The lowest energy per electron in the attractive Hubbard model on a two-dimensional net with four-rings, hexagons and five sites per cell

Spin-½ electrons move on an infinite two-dimensional lattice with sites A, B, C, D and E in each cell. Each cell's bonds, with the far end's cell offset in brackets, are of three types:
  α: A–C, A–E, C–A(1,0), E–A(1,0)
  β: B–D, D–B(1,0)
  γ: D–E, C–B(0,1)
Coordination numbers are 4 for A, and 3 for B, C, D and E.

  H = −Σ_bonds t T_ij + Σ_sites U d_i,

with T_ij = Σ_σ (c†_iσ c_jσ + h.c.), n_i = n_i↑ + n_i↓ and d_i = n_i↑ n_i↓. Here t = 1 and U = −3. What is the least x = x_c for which H + xN ≥ 0 at every electron number N? Then −x_c is the infimum of the energy per electron.

Bounds are rounded outwards (lower ones down, upper ones up), and Lanczos's values of Δ up. Percentages come from the printed bounds.

A lower bound on x_c. A pair of energy Δ shows that x_c ≥ −Δ/2. At wave vector k the one-electron levels solve ε⁵ − (8 + 6 cos k₁)ε³ + (17 + 20 cos k₁ + 4 cos 2k₁)ε + 6 cos k₂ + 2 cos(k₁ + k₂) + 6 cos(k₁ − k₂) + 2 cos(2k₁ − k₂) = 0. Apply 3 c†_A↑ c†_A↓ + c†_B↑ c†_B↓ + 2 c†_C↑ c†_C↓ + c†_D↑ c†_D↓ + 2 c†_E↑ c†_E↓, summed over the cells R with phase exp(ik·R) at k = (0, 0), to the empty lattice. Lanczos's recursion from this state has the diagonal elements −3, 0, −12/7547, ≈0.012146, ≈−0.066589 and squared couplings 252/19, 15094/1197, ≈10.064, ≈11.111. Numbers marked ≈ are rounded from exact fractions, which the later steps use. Two vectors give Δ = −1.5 − √(2.25 + 252/19) ≤ −5.4386, and further ones −6.1920, −6.4400 and −6.5517.
A larger basis has every configuration, up to translation, that H reaches in a few steps from a pair within one site. With 101 of them, the lowest Δ is about −6.454 at k = (0, 0), −6.434 at (0, π/2), −6.410 at (0, π), −5.810 at (2π/3, −2π/3), −5.858 at (2π/3, 2π/3), −5.286 at (π, 0) and −5.287 at (π, π/2). At k = (0, 0) the proved bounds are:
steps | configurations | x_c is at least
1 | 21 | 2.7204
2 | 53 | 3.1017
3 | 101 | 3.2271
4 | 165 | 3.2805
6 | 341 | 3.3162
9 | 725 | 3.3295
10 | 885 | 3.3309
One electron at k = (0, 0) has energy at most −3.2548, so x_c ≥ 3.2548, which is no better.

An upper bound. Spread the terms of one cell of H + xN over equivalent places in a cluster operator h, or in several (I, II, …). The whole is then a positive sum of symmetric copies of these, so if the empty state is lowest in each, it is an exact ground state. The table has the least x for which this was proved, with each type of term's total shared equally and with the shares optimized. In equal sharing, each of several clusters counts once for every symmetric copy that it has per cell. The equivalent sites are B ~ D and C ~ E. Sites are named by position, so B10 is site B of cell (1,0).
row | sites | bonds | equal weights | optimized | excess over 3.3309 | seconds
(a) | B00 D00; C00 B01; A00 C00 | 1β; 1γ; 1α | 4.295 | 4.061 | 22% | <0.1
(b) | A00 C00 B01; B00 D00 B10 | 1α 1γ; 2β | 4.207 | 3.924 | 18% | 0.1
(c) | B00 D00 E00; A00 C00 B01 | 1β 1γ; 1α 1γ | 4.947 | 3.912 | 17% | 0.1
(d) | A00 B00 D00 E00 | 1α 1β 1γ | 3.945 | 3.865 | 16% | <0.1
(e) | B01 D01 A10 C10 B11 | 1α 2β 1γ | 4.027 | 3.852 | 16% | 0.1
(f) | A00 B00 D00 E00 B10 | 1α 2β 1γ | 4.094 | 3.843 | 15% | 0.1
(g) | C00 B01 D01 A10 C10 B11 | 2α 2β 2γ | 3.737 | 3.729 | 12% | 0.2
(h) | A00 B00 D00 E00 A10 B10 | 2α 2β 1γ | 3.983 | 3.671 | 10% | 0.3
(i) | C00 D00 E00 A10 B10 D10 E10 | 3α 2β 2γ | 3.704 | 3.659 | 9.9% | 0.9
(j) | A00 B00 C00 D00 E00 A10 B10 | 4α 2β 1γ | 4.254 | 3.618 | 8.6% | 1
(k) | A00 B00 C00 D00 E00 B01 A10 B10 | 4α 2β 2γ | 3.951 | 3.603 | 8.2% | 5

Row (a), with sites numbered from 1 as listed, has bonds β 12 in I, γ 12 in II and α 12 in III. At x = 4.07, take
  h on I = −2 T_12 − 2.542(d_1 + d_2)/2 + 4.698(n_1 + n_2)/2.
  h on II = −2 T_12 − 3.458 d_2 + 0.916 d_1 + 3.442 n_2 + 1.256 n_1.
  h on III = −4 T_12 − 3 d_1 − 6.916 d_2 + 4.07 n_1 + 6.884 n_2.
With 1, 2, … electrons the lowest levels are all positive: about 0.35, 0.01, 3.78, 6.85 on I; 0.07, 0.01, 3.50, 6.85 on II; 1.24, 0.02, 7.44, 11.99 on III. So x_c ≤ 4.07. The table's 4.061 has a separate certificate, not shown, with less rounded coefficients.

Row (b) has bonds α 12, γ 23 in I and β 12 23 in II. At x = 3.93, take
  h on I = −4 T_12 − 2 T_23 − 3 d_1 − 3.717 d_3 − 6 d_2 + 3.93 n_1 + 3.42 n_3 + 7.86 n_2.
  h on II = −2(T_12 + T_23)/2 − 0.71(d_1 + d_3)/2 − 1.573 d_2 + 2.006(n_1 + n_3)/2 + 2.434 n_2.
The levels are all positive: about 0.93, 0.02, 2.73, 3.14, 11.90, 17.70 on I; 0.13, 0.006, 0.89, 1.60, 4.42, 6.60 on II. So x_c ≤ 3.93. The table's 3.924 has a separate certificate.

Row (g) has bonds α 14 45, β 23 36, γ 12 56. At x = 3.73, take
  h = −4(T_14 + T_45)/2 − 2(T_23 + T_36)/2 − 2(T_12 + T_56)/2 − 3 d_4 − 5.208(d_2 + d_6)/2 − 0.792 d_3 − 6(d_1 + d_5)/2 + 3.73 n_4 + 5.692(n_2 + n_6)/2 + 1.768 n_3 + 7.46(n_1 + n_5)/2.
The levels are all positive: about 0.38, 0.003, 0.84, 1.15, 2.74, 3.45, 6.19, 8.35, 11.48, 13.58, 18.56, 22.30. So x_c ≤ 3.73. The table's 3.729 has a separate certificate.

Row (h) has bonds α 14 45, β 23 36, γ 34. At x = 3.68, take
  h = −4(T_14 + T_45)/2 − 2(T_23 + T_36)/2 − 2 T_34 − 3(d_1 + d_5)/2 − 0.428(d_2 + d_6)/2 − 5.572 d_3 − 6 d_4 + 3.68(n_1 + n_5)/2 + 1.534(n_2 + n_6)/2 + 5.826 n_3 + 7.36 n_4.
The levels are all positive: about 0.23, 0.01, 0.44, 0.73, 1.41, 1.98, 3.28, 3.85, 7.94, 9.92, 17.38, 21.80. So x_c ≤ 3.68. The table's 3.671 has a separate certificate.

Row (k) is best, and equal weights reach only 3.704. Result: 3.3309 ≤ x_c ≤ 3.603. So no larger complex can lie more than 0.2721 per electron below the best of the trial states. The upper bound comes from row (k), by a separate certificate that is not shown.